Ground-state positivity for an Ising model with transverse fields on some sites on a tree of five sites

Each site has a spin ½ with Pauli matrices X, Y, Z, and a string is a product of these. Without a trial state, bound ⟨O⟩ from below in every ground state, for
  (a) H = −Z₁Z₂ − Z₂Z₃ − Z₂Z₄ − 3Z₄Z₅ − 2X₂ − 4X₄ − 4X₅
    O = X₄
  (b) H = −Z₁Z₂ − 2Z₂Z₃ − 2Z₂Z₄ − Z₄Z₅ − X₂ − 3X₃ − 2X₄
    O = Z₄Z₅
  (c) H = 2Z₁Z₂ + 2Z₂Z₃ + Z₂Z₄ + 2Z₄Z₅ − 2X₄
    O = −Z₄Z₅
  (d) H = −4Z₁Z₂ − Z₂Z₃ − 4Z₂Z₄ − 2Z₄Z₅ − 2X₂ − 2X₃ − 2X₅
    O = Z₂Z₄

Lower bounds are rounded down. Percentages come from the rounded numbers as printed.

(a) No operator A can lower a ground state's energy E₀, so ⟨A†[H, A]⟩ = ⟨A†(H − E₀)A⟩ ≥ 0. Write Re for the Hermitian part. Squares have nonnegative means in any state. Take
  A₁ = 3Z₄ − 2iY₄
    [H, A₁] = 4Z₂X₄ + 12X₄Z₅ + 24iY₄ − 16Z₄
    Re(A₁†[H, A₁]) = −96 + 8Z₂Z₄ + 24Z₄Z₅ + 104X₄
  A₂ = 2X₄ − 2Z₄Z₅ + 3iY₄Z₅
    A₂†A₂ = 17 − 12Z₄Z₅ − 12X₄
Let W = Re(A₁†[H, A₁]) + 2A₂†A₂, and compare it with O term by term:
operator | coefficient in W | in 80·O
X₄ | 104 + 2·(−12) = 80 | 80
Z₂Z₄ | 8 | 0
Z₄Z₅ | 24 + 2·(−12) = 0 | 0
1 | −96 + 2·17 = −62 | 0
So 80·O = W + 62 − 8Z₂Z₄. As ⟨W⟩ ≥ 0 and no string's mean exceeds 1 in size, ⟨O⟩ ≥ (62 − 8)/80 = 0.675.

Numerically (uncertified) the least mean is 0.912, of which the bound proves 74%.

(b) A commutator with H has mean 0 in any eigenstate. Take
  A₁ = 4X₄ + iY₄Z₅ + 2iZ₂Y₄
    [H, A₁] = −16iZ₂Y₄ − 8Z₂X₄Z₅ − 10X₄ − 8iY₄Z₅ − 4Y₂Y₄ + 4Z₄Z₅ + 8Z₂Z₄
    Re(A₁†[H, A₁]) = −80 + 92Z₂Z₄ − 64Z₂Z₅ + 58Z₄Z₅ + 8X₂ + 20X₄ + 16Z₂X₄Z₅
  A₂ = 10X₅ + 5iZ₄Y₅ − X₄X₅
    [H, A₂] = 4iZ₂Y₄X₅ − 20iZ₄Y₅ − 10X₅ − 20Y₄Y₅
    Re(A₂†[H, A₂]) = −200 + 4Z₂Z₄ + 230Z₄Z₅ + 110X₄ − 20Z₂X₄Z₅
  A₃ = 3 − 7Z₄Z₅ − Z₂Z₄ + 3Z₂Z₅ + 5iY₄Z₅
    A₃†A₃ = 93 − 48Z₄Z₅ − 48Z₂Z₄ + 32Z₂Z₅ − 70X₄ − 10Z₂X₄Z₅
  i[H, Y₄Z₅]/2 = −2Z₂X₄Z₅ − X₄ + 2Z₄Z₅, whose mean is 0
Let W = Re(A₁†[H, A₁]) + Re(A₂†[H, A₂]) + 2A₃†A₃ − 12(i[H, Y₄Z₅]/2):
operator | in W | in 168·O
Z₄Z₅ | 58 + 230 + 2·(−48) − 12·2 = 168 | 168
Z₂Z₄ | 92 + 4 + 2·(−48) = 0 | 0
Z₂Z₅ | −64 + 2·32 = 0 | 0
X₂ | 8 | 0
X₄ | 20 + 110 + 2·(−70) − 12·(−1) = 2 | 0
Z₂X₄Z₅ | 16 − 20 + 2·(−10) − 12·(−2) = 0 | 0
1 | −80 − 200 + 2·93 = −94 | 0
So 168·O = W + 94 − 8X₂ − 2X₄. Thus ⟨O⟩ ≥ (94 − 8 − 2)/168 = 1/2 = 0.5.

Numerically the least mean is 0.803, of which the bound proves 62%.

(c) Take
  A₁ = 3Y₅ + 2iZ₄X₅ + X₄Y₅
    [H, A₁] = 2iZ₂Y₄Y₅ − 12iZ₄X₅ − 8Y₅ − 8Y₄X₅
    Re(A₁†[H, A₁]) = −48 − 2Z₂Z₄ − 60Z₄Z₅ + 8X₄ + 4Z₂X₄Z₅
  i[H, Y₄Z₅]/2 = Z₂X₄Z₅ + 2X₄ + 2Z₄Z₅, whose mean is 0
Let W = 11Re(A₁†[H, A₁]) − 44(i[H, Y₄Z₅]/2):
operator | in W | in 748·O
Z₄Z₅ | 11·(−60) − 44·2 = −748 | −748
Z₂Z₄ | 11·(−2) = −22 | 0
X₄ | 11·8 − 44·2 = 0 | 0
Z₂X₄Z₅ | 11·4 − 44 = 0 | 0
1 | 11·(−48) = −528 | 0
So 748·O = W + 528 + 22Z₂Z₄. Thus ⟨O⟩ ≥ (528 − 22)/748 = 23/34 ≥ 0.6764.

Numerically the least mean is 0.832, of which the bound proves 81%.

(d) Take
  A₁ = 8Y₄ − 7iZ₂X₄
    [H, A₁] = 64iZ₂X₄ − 56Y₄ + 32iX₄Z₅ − 28Z₂Y₄Z₅ + 28Y₂X₄
    Re(A₁†[H, A₁]) = −896 + 904Z₂Z₄ + 452Z₄Z₅ − 448Z₂Z₅ + 196X₂
  A₂ = 1 − Z₂Z₄ − Z₄Z₅ + Z₂Z₅
    A₂² = 4 − 4Z₂Z₄ − 4Z₄Z₅ + 4Z₂Z₅
  A₃ = 8 − 12X₂ − 7iY₂Z₄
    A₃†A₃ = 257 − 192X₂ − 168Z₂Z₄
Let W = Re(A₁†[H, A₁]) + 112A₂² + A₃†A₃:
operator | in W | in 288·O
Z₂Z₄ | 904 + 112·(−4) − 168 = 288 | 288
Z₄Z₅ | 452 + 112·(−4) = 4 | 0
Z₂Z₅ | −448 + 112·4 = 0 | 0
X₂ | 196 − 192 = 4 | 0
1 | −896 + 112·4 + 257 = −191 | 0
So 288·O = W + 191 − 4Z₄Z₅ − 4X₂. Thus ⟨O⟩ ≥ (191 − 4 − 4)/288 = 61/96 ≥ 0.6354.

Numerically the least mean is 0.972, of which the bound proves 65%.